Testing whether energies add for a cosh-type well in two-dimensional hyperbolic space

(a) A particle in two-dimensional hyperbolic space of curvature −1 has H = −∇² + V with V = (1/4) cosh²r − 4 sech⁶r (ħ²/2m = 1), where r is the distance from a fixed point. E₀ is its lowest energy. The ground state has no node, so work among radial states. Here ∇²ψ = ψ″ + ψ′ coth r, with weight sinh r. Put y = sech²r ∈ (0, 1], so that y′ = −2y tanh r, tanh²r = 1 − y and V = 1/(4y) − 4y³. Let e₁ and e₂ be the corresponding energies with V replaced by V₁ = 1/(4y) and by V₂ = −4y³. Prove or refute the claim E₀ ≥ e₁ + e₂.
(b) As in (a), with V = (1/2) cosh²r − 4 sech⁶r (which becomes 1/(2y) − 4y³), V₁ = −4y³ and V₂ = 1/(2y).
(c) As in (a), with V = 2 cosh²r − 4 sech⁶r (which becomes 2/y − 4y³) and V₁ = 2/y.

Bounds are rounded outwards (lower ones down, upper ones up). Percentages and bounds on e₁ + e₂ come from the rounded numbers as printed.

(a) Adding the two Hamiltonians counts the kinetic energy twice, so the claim is not automatic. For real W(r), integrating ‖ψ′ + Wψ‖² by parts gives H = A†A + U, with A = d/dr + W and U = V + div W − W², where div W = W′ + W coth r. As A†A ≥ 0, H ≥ inf U, and a number lies under U if the difference can be written with no negative term.

For V₁. With W = (a + by) tanh r, U = 1/(4y) + a − a² + (a² − 2ab + a − b)y + (2ab − b² + 3b)y² + b²y³, and inf U is largest near a = 1.38 and b = −0.677. For W = (5/4 − y/2) tanh r,
  div W = 5/4 + 7y/4 − 3y²/2 and W² = 25/16 − 45y/16 + 3y²/2 − y³/4
  U = 1/(4y) − 5/16 + 73y/16 − 3y² + y³/4
  y(U − 13/8) = 1/4 − 31y/16 + 73y²/16 − 3y³ + y⁴/4 = (y − 3/10)²[(1 − y)(13/5 − y/4) + 79/1600] + (289/1600)(y − 43/170)² ≥ 0
so e₁ ≥ 13/8 > 1.62.

For V₂. With W = (a + by) tanh r, U = a − a² + (a² − 2ab + a − b)y + (2ab − b² + 3b)y² + (b² − 4)y³, and inf U is largest near a = 0.858 and b = 1.12. For W = (1 + y) tanh r,
  div W = 1 + 3y² and W² = 1 + y − y² − y³
  U = −y + 4y² − 3y³
  U + 1/12 = 1/12 − y + 4y² − 3y³ = 3(y − 1/6)²(1 − y) + y/12 ≥ 0
so e₂ ≥ −1/12 > −0.09.

For V. The state ψ = (sech r)^a has ⟨yⁿ⁺¹⟩/⟨yⁿ⟩ = (2a + 2n − 1)/(2a + 2n + 1), and kinetic energy 2a²/(2a + 1). So ⟨H⟩ = 2a²/(2a + 1) + (2a − 1)/(4(2a − 3)) − 4(2a − 1)/(2a + 5), which has a minimum near a = 2.26, and a = 5/2 gives E₀ ≤ 25/12 + 1/2 − 8/5 = 59/60 < 0.99.

So E₀ ≤ 0.99 < 1.53 ≤ e₁ + e₂, and the claim is false. Numerically (uncertified) e₁ ≈ 2.048, e₂ ≈ 0.059 and E₀ ≈ 0.899, so the sum is off by 26% of the zero-point energy (4.65).

(b) For V₁. With W = ay tanh r, U = −ay + (3a − a²)y² + (a² − 4)y³, and inf U is largest near a = 1.80. For W = (9y/5) tanh r,
  div W = 27y²/5 − 9y/5 and W² = 81y²/25 − 81y³/25
  U = −9y/5 + 54y²/25 − 19y³/25
  U + 15/32 = 15/32 − 9y/5 + 54y²/25 − 19y³/25 = (y − 5/8)²(959/800 − 19y/25) + (9/800)(y − 5/24)² ≥ 0
so e₁ ≥ −15/32 > −0.47.

For V₂. With W = (a + by) tanh r, U = 1/(2y) + a − a² + (a² − 2ab + a − b)y + (2ab − b² + 3b)y² + b²y³, and inf U is largest near a = 1.73 and b = −0.790. For W = (3/2 − y/2) tanh r,
  div W = 3/2 + 2y − 3y²/2 and W² = 9/4 − 15y/4 + 7y²/4 − y³/4
  U = 1/(2y) − 3/4 + 23y/4 − 13y²/4 + y³/4
  y(U − 34/15) = 1/2 − 181y/60 + 23y²/4 − 13y³/4 + y⁴/4 = (y − 1/3)²[(1 − y)(17/6 − y/4) + 7/585] + (961/1170)(y − 44/93)² ≥ 0
so e₂ ≥ 34/15 > 2.26.

For V. The state ψ = (sech r)^a has ⟨yⁿ⁺¹⟩/⟨yⁿ⟩ = (2a + 2n − 1)/(2a + 2n + 1), and kinetic energy 2a²/(2a + 1). So ⟨H⟩ = 2a²/(2a + 1) + (2a − 1)/(2(2a − 3)) − 4(2a − 1)/(2a + 5), which has a minimum near a = 2.51, and a = 5/2 gives E₀ ≤ 25/12 + 1 − 8/5 = 89/60 < 1.49.

So E₀ ≤ 1.49 < 1.79 ≤ e₁ + e₂, and the claim is false. Numerically (uncertified) e₁ ≈ 0.059, e₂ ≈ 2.745 and E₀ ≈ 1.432, so the sum is off by 28% of the zero-point energy (4.93).

(c) For V₁. With W = (a + by) tanh r, U = 2/y + a − a² + (a² − 2ab + a − b)y + (2ab − b² + 3b)y² + b²y³, and inf U is largest near a = 2.86 and b = −1.16. For W = (3 − 4y/3) tanh r,
  div W = 3 + 13y/3 − 4y² and W² = 9 − 17y + 88y²/9 − 16y³/9
  U = 2/y − 6 + 64y/3 − 124y²/9 + 16y³/9
  y(U − 16/3) = 2 − 34y/3 + 64y²/3 − 124y³/9 + 16y⁴/9 = (1 − y)[(y − 1/2)²(56/9 − 16y/9) + 4(y − 1/3)²] ≥ 0
so e₁ ≥ 16/3 > 5.33.

For V₂. With W = ay tanh r, U = −ay + (3a − a²)y² + (a² − 4)y³, and inf U is largest near a = 1.80. For W = 2y tanh r,
  div W = 6y² − 2y and W² = 4y² − 4y³
  U = 2y² − 2y
  U + 1/2 = 1/2 − 2y + 2y² = 2(y − 1/2)² ≥ 0
so e₂ ≥ −1/2 = −0.5.

For V. The state ψ = (sech r)^a has ⟨yⁿ⁺¹⟩/⟨yⁿ⟩ = (2a + 2n − 1)/(2a + 2n + 1), and kinetic energy 2a²/(2a + 1). So ⟨H⟩ = 2a²/(2a + 1) + 2(2a − 1)/(2a − 3) − 4(2a − 1)/(2a + 5), which has a minimum near a = 3.29, and a = 3 gives E₀ ≤ 18/7 + 10/3 − 20/11 = 944/231 < 4.09.

So E₀ ≤ 4.09 < 4.83 ≤ e₁ + e₂, and the claim is false. Numerically (uncertified) e₁ ≈ 5.717, e₂ ≈ 0.059 and E₀ ≈ 3.994, so the sum is off by 30% of the zero-point energy (5.99).